Sharing out the kinetic energy in HeH₅⁶⁺ as a centred square pyramid

Nucleus 1 (charge 1) is at (0,0,0); nuclei 2–5 (charge 1) are at height z = 0, 2 from the z axis, at azimuths 0°, 90°, 180° and 270°; nucleus 6 (charge 2) is at (0,0,1.6). They are held fixed. An electron in ℝ³, at distances r₁, …, r₆ from them, has H = −½Δ − 1/r₁ − … − 1/r₅ − 2/r₆ in atomic units. How well do fragments of fewer than 6 nuclei bound its ground energy E from below?

Bounds are rounded outwards (lower ones down, upper ones up). Gaps, and the percentages of them closed, come from the printed bounds.

The point group C₄v makes the sites within {2–5} equivalent. The distances are
site | to 1 | to 2 | to 3 | to 4 | to 5 | to 6
1 | 0 | 2 | 2 | 2 | 2 | 1.6
2 | 2 | 0 | 2.83 | 4 | 2.83 | 2.56
6 | 1.6 | 2.56 | 2.56 | 2.56 | 2.56 | 0

If H is an average of Hamiltonians with charges on fewer sites, E is at least the average of their ground energies, since H's ground state is a trial state for each of these fragments. If each fragment's weight is shared among its images under C₄v, it's enough to match the total charges 1 on {1}, 4 on {2–5} and 2 on {6}. Single atoms do best with charge 7 each and the weights 1/7, 4/7 and 2/7, which gives E ≥ −24.5. For more sites, a search with linear programs picks weights, and charges in steps of 0.5. Pairs are certified in spheroidal coordinates, larger fragments by Birman–Schwinger.

With nearest-neighbour pairs:
−½Δ − 1.5/r₁ − 6/r₂ (sites 2 apart) ≥ −18.76, weight 2/3
−½Δ − 6/r₆ ≥ −18, weight 1/3
The charges add up: (2/3)(1.5) = 1 on {1}; (2/3)(6) = 4 on {2–5}; (1/3)(6) = 2 on {6}. So E ≥ −(2/3)(18.76) − (1/3)(18) ≥ −18.51.

With all pairs:
−½Δ − 3.5/r₁ − 3.5/r₂ (sites 2 apart) ≥ −7.95, weight 2/7
−½Δ − 3.5/r₂ − 3.5/r₄ (sites 4 apart) ≥ −7.01, weight 1/7
−½Δ − 3.5/r₂ − 3.5/r₆ (sites 2.56 apart) ≥ −7.51, weight 4/7
The charges add up: (2/7)(3.5) = 1 on {1}; (2/7)(3.5) + (1/7)(7) + (4/7)(3.5) = 4 on {2–5}; (4/7)(3.5) = 2 on {6}. So E ≥ −(2/7)(7.95) − (1/7)(7.01) − (4/7)(7.51) ≥ −7.57.

With triples:
−½Δ − 2.5/r₁ − 2.5/r₂ − 2.5/r₄ (sites 2, 2, 4 apart) ≥ −5.68, weight 2/15
−½Δ − 2.5/r₁ − 2.5/r₂ − 2.5/r₆ (sites 2, 1.6, 2.56 apart) ≥ −6.19, weight 4/15
−½Δ − 2/r₂ − 2/r₄ − 2/r₆ (sites 4, 2.56, 2.56 apart) ≥ −3.63, weight 1/3
−½Δ − 2.5/r₂ − 2.5/r₄ − 2.5/r₆ ≥ −5.13, weight 4/15
The charges add up: (2/15)(2.5) + (4/15)(2.5) = 1 on {1}; (2/15)(5) + (4/15)(2.5) + (1/3)(4) + (4/15)(5) = 4 on {2–5}; (4/15)(2.5) + (1/3)(2) + (4/15)(2.5) = 2 on {6}. So E ≥ −(2/15)(5.68) − (4/15)(6.19) − (1/3)(3.63) − (4/15)(5.13) ≥ −4.99.

With quadruples:
−½Δ − 1/r₁ − 2/r₂ − 2/r₄ − 2/r₆ (sites 2, 2, 1.6, 4, 2.56, 2.56 apart) ≥ −4.33, weight 1
Its images average to H, so E ≥ −4.33.

All 6 nuclei together, with 15 Sturmian shells each, give −4.302 ≤ E ≤ −4.276 in 2.3 s. Gaps are measured from −4.276.
fragments | site sets tried | lower | gap/(−E) | previous gap closed | added time
atoms | 3 | −24.5 | 473% | – | –
nearest-neighbour pairs | 2 | −18.51 | 333% | 30% | 0.5 s
all pairs | 5 | −7.57 | 77% | 77% | 0.1 s
triples | 6 | −4.99 | 17% | 78% | 12 s
quadruples | 5 | −4.33 | 1.3% | 92% | 14 s
About 20% of the last gap is slack in the fragments' own floors, judging by uncertified energies.

By weight, the chosen pairs are 2.61 apart, against 2.61 over all 15 pairs. Searching again without one pair and its equivalents takes −7.57 to −9.14 for {2,6}, −7.62 for {2,4} and −7.59 for {1,2}. The pair bound lets each fragment choose its own state, with these uncertified moments:
state | ⟨−½Δ⟩ | ⟨1/r⟩ at 1 | ⟨1/r⟩ at 2–5 | ⟨1/r⟩ at 6
{1,2}, charges 3.5, 3.5 | 5.82 | 1.97 | 1.97 | –
{2,4}, charges 3.5, 3.5 | 6.12 | – | 1.87 | –
{2,6}, charges 3.5, 3.5 | 6.04 | – | 1.94 | 1.94
all 6 | 1.8 | 0.787 | 0.420 | 1.80
On average they pay 5.99 of kinetic energy for 13.6 of attraction, where the real state pays 1.8 for 6.1.

The nuclei repel by at least 8.287, so the −7.57 from all pairs, unlike the atoms' bound, puts this geometry above −2, the energy of He⁺ and 5 distant bare nuclei.